Four estimates tested against bounds for the three-state quantum Potts model on a triangle with a tail

The bonds ⟨ij⟩ are 1–2, 1–3, 2–3, 3–4. Each site has one of three colours. A bond with equal colours has energy J, and each change of one site's colour has amplitude −h. On which side of the lowest eigenvalue E₀ do the usual estimates from three moments of a state φ fall?
  (a) J = 4 on 1–2 and 6 elsewhere; h = 2 on site 4 and 1 elsewhere; φ is built from a configuration of lowest energy
  (b) J = 2; h = 1; φ is built from a configuration of lowest energy

Bounds are rounded outwards (lower ones down, upper ones up), while estimates and Ritz values are rounded to the nearest. Percentages come from the rounded numbers as printed.

(a) No off-diagonal element is positive, so by Perron–Frobenius some ground state is nonnegative and has every symmetry. Up to the site permutation (1 2), and renaming the colours, the amplitudes (with their weights) are ψ₁ on AAAA (3), ψ₂ on AAAB (6), ψ₃ on AABA (6), ψ₄ on AABB (6), ψ₅ on AABC (6), ψ₆ on ABAA (12), ψ₇ on ABAB (12), ψ₈ on ABAC (12), ψ₉ on ABCA (12), ψ₁₀ on ABCC (6). The weight w counts the configurations that share an amplitude. H is symmetric for the squared norm Σ wψ², and ⟨H⟩ = Σ wψ(Hψ)/Σ wψ². On the amplitudes, H acts as
  (Hψ)₁ = 22ψ₁ − 4ψ₂ − 2ψ₃ − 4ψ₆
  (Hψ)₂ = −2ψ₁ + 14ψ₂ − ψ₄ − ψ₅ − 2ψ₇ − 2ψ₈
  (Hψ)₃ = −ψ₁ + 3ψ₃ − 2ψ₄ − 2ψ₅ − 2ψ₇ − 2ψ₉
  (Hψ)₄ = −ψ₂ − 2ψ₃ + 10ψ₄ − 3ψ₅ − 2ψ₆ − 2ψ₁₀
  (Hψ)₅ = −ψ₂ − 2ψ₃ − 3ψ₄ + 4ψ₅ − 2ψ₈ − 2ψ₉
  (Hψ)₆ = −ψ₁ − ψ₄ + 11ψ₆ − 3ψ₇ − 2ψ₈ − ψ₉ − ψ₁₀
  (Hψ)₇ = −ψ₂ − ψ₃ − 3ψ₆ + 6ψ₇ − 3ψ₈ − 2ψ₉
  (Hψ)₈ = −ψ₂ − ψ₅ − 2ψ₆ − 3ψ₇ + 5ψ₈ − ψ₉ − ψ₁₀
  (Hψ)₉ = −ψ₃ − ψ₅ − ψ₆ − 2ψ₇ − ψ₈ − 2ψ₉ − 2ψ₁₀
  (Hψ)₁₀ = −2ψ₄ − 2ψ₆ − 2ψ₈ − 4ψ₉ + 6ψ₁₀

φ = (0, 0, 0, 0, 0, 0, 0, 0, 1, 0) has Hφ = (0, 0, −2, 0, −2, −1, −2, −1, −2, −4) and H²φ = (8, 8, 6, 20, 2, 3, 0, 11, 22, −12). Its means of H, H² and H³ are −24/12, 264/12, −504/12, so its energy is η = −2, with variance σ² = 18 and third central moment κ = 74. In the span of φ and Hφ, the Ritz values are η + y ± √(y² + σ²) with y = κ/(2σ²), here 1/18 ± √(1369/324 + 18) ≈ −4.659, 4.770, and φ's squared overlap with the lower state is p = [1 + y/√(y² + σ²)]/2 ≈ 0.718.

For any positive ψ, the lowest level is a weighted average of the entry-by-entry ratios Hψ/ψ, as the overlap of ψ with that nonnegative ground state shows. So the least ratio is a lower bound (Barta), while ⟨H⟩ is an upper bound. ψ = (5, 7, 27, 14, 26, 12, 20, 19, 51, 26) gives Hψ = (−20, −30, −146, −75, −139, −62, −109, −99, −278, −138), with ratios of about −4, −4.29, −5.41, −5.36, −5.35, −5.17, −5.45, −5.21, −5.45, −5.31. The least gives E₀ ≥ −278/51 ≥ −5.4510, and ⟨H⟩ = (−300 − 1260 − 23652 − 6300 − 21684 − 8928 − 26160 − 22572 − 170136 − 21528)/(75 + 294 + 4374 + 1176 + 4056 + 1728 + 4800 + 4332 + 31212 + 4056) ≤ −5.3922.

Hence −5.4510 ≤ E₀ ≤ −5.3922, a gap of 1.1% of the trial energy's depth below the best unsymmetrized configuration (at 0). Numerically (uncertified) E₀ ≈ −5.3936, so the lower bound has 98% of the slack.

Set against that enclosure, the estimates from φ (with the Ritz values and p unrounded) are
  Weinstein, η − σ: −6.243, below E₀
  Temple, η − σ²/(β − η) with the upper Ritz value for β: −4.659, above E₀
  Davidson, which multiplies the lower Ritz value's gain on η by 2 − p: −5.409, undecided
  connected moments, η − σ⁴/κ: −6.378, below E₀
Temple's formula has returned the lower Ritz value, an upper bound: it needs a β that is at most the second level.

(b) Now
  (Hψ)₁ = 8ψ₁ − 2ψ₂ − 2ψ₃ − 4ψ₆
  (Hψ)₂ = −ψ₁ + 5ψ₂ − ψ₄ − ψ₅ − 2ψ₇ − 2ψ₈
  (Hψ)₃ = −ψ₁ + ψ₃ − ψ₄ − ψ₅ − 2ψ₇ − 2ψ₉
  (Hψ)₄ = −ψ₂ − ψ₃ + 4ψ₄ − 2ψ₅ − 2ψ₆ − 2ψ₁₀
  (Hψ)₅ = −ψ₂ − ψ₃ − 2ψ₄ + 2ψ₅ − 2ψ₈ − 2ψ₉
  (Hψ)₆ = −ψ₁ − ψ₄ + 3ψ₆ − 2ψ₇ − ψ₈ − ψ₉ − ψ₁₀
  (Hψ)₇ = −ψ₂ − ψ₃ − 2ψ₆ + 2ψ₇ − 2ψ₈ − 2ψ₉
  (Hψ)₈ = −ψ₂ − ψ₅ − ψ₆ − 2ψ₇ + ψ₈ − ψ₉ − ψ₁₀
  (Hψ)₉ = −ψ₃ − ψ₅ − ψ₆ − 2ψ₇ − ψ₈ − ψ₉ − ψ₁₀
  (Hψ)₁₀ = −2ψ₄ − 2ψ₆ − 2ψ₈ − 2ψ₉ + 2ψ₁₀

φ = (0, 0, 0, 0, 0, 0, 0, 0, 1, 0) has Hφ = (0, 0, −2, 0, −2, −1, −2, −1, −1, −2) and H²φ = (8, 8, 6, 12, 2, 5, 4, 9, 13, 2). Its means of H, H² and H³ are −12/12, 156/12, −540/12, so η = −1, with σ² = 12 and κ = −8. The Ritz values are −4/3 ± √(1/9 + 12) ≈ −4.813, 2.147, and p ≈ 0.452.

ψ = (19, 24, 43, 30, 42, 31, 42, 41, 59, 41) gives Hψ = (−106, −137, −250, −175, −243, −181, −245, −240, −341, −240), with ratios of about −5.58, −5.71, −5.81, −5.83, −5.79, −5.84, −5.83, −5.85, −5.78, −5.85. The least gives E₀ ≥ −240/41 ≥ −5.8537, and ⟨H⟩ = (−6042 − 19728 − 64500 − 31500 − 61236 − 67332 − 123480 − 118080 − 241428 − 59040)/(1083 + 3456 + 11094 + 5400 + 10584 + 11532 + 21168 + 20172 + 41772 + 10086) ≤ −5.8113.

Hence −5.8537 ≤ E₀ ≤ −5.8113, a gap of 0.73% of the trial energy's depth below the best unsymmetrized configuration (at 0). Numerically E₀ ≈ −5.8116, so the lower bound has over 99% of the slack.

Set against that enclosure, the estimates from φ (with the Ritz values and p unrounded) are
  Weinstein: −4.464, above E₀
  Temple: −4.813, above E₀
  Davidson: −6.903, below E₀
  connected moments: 17.000, above E₀
Weinstein's interval η ± σ always holds some level, but here not the lowest.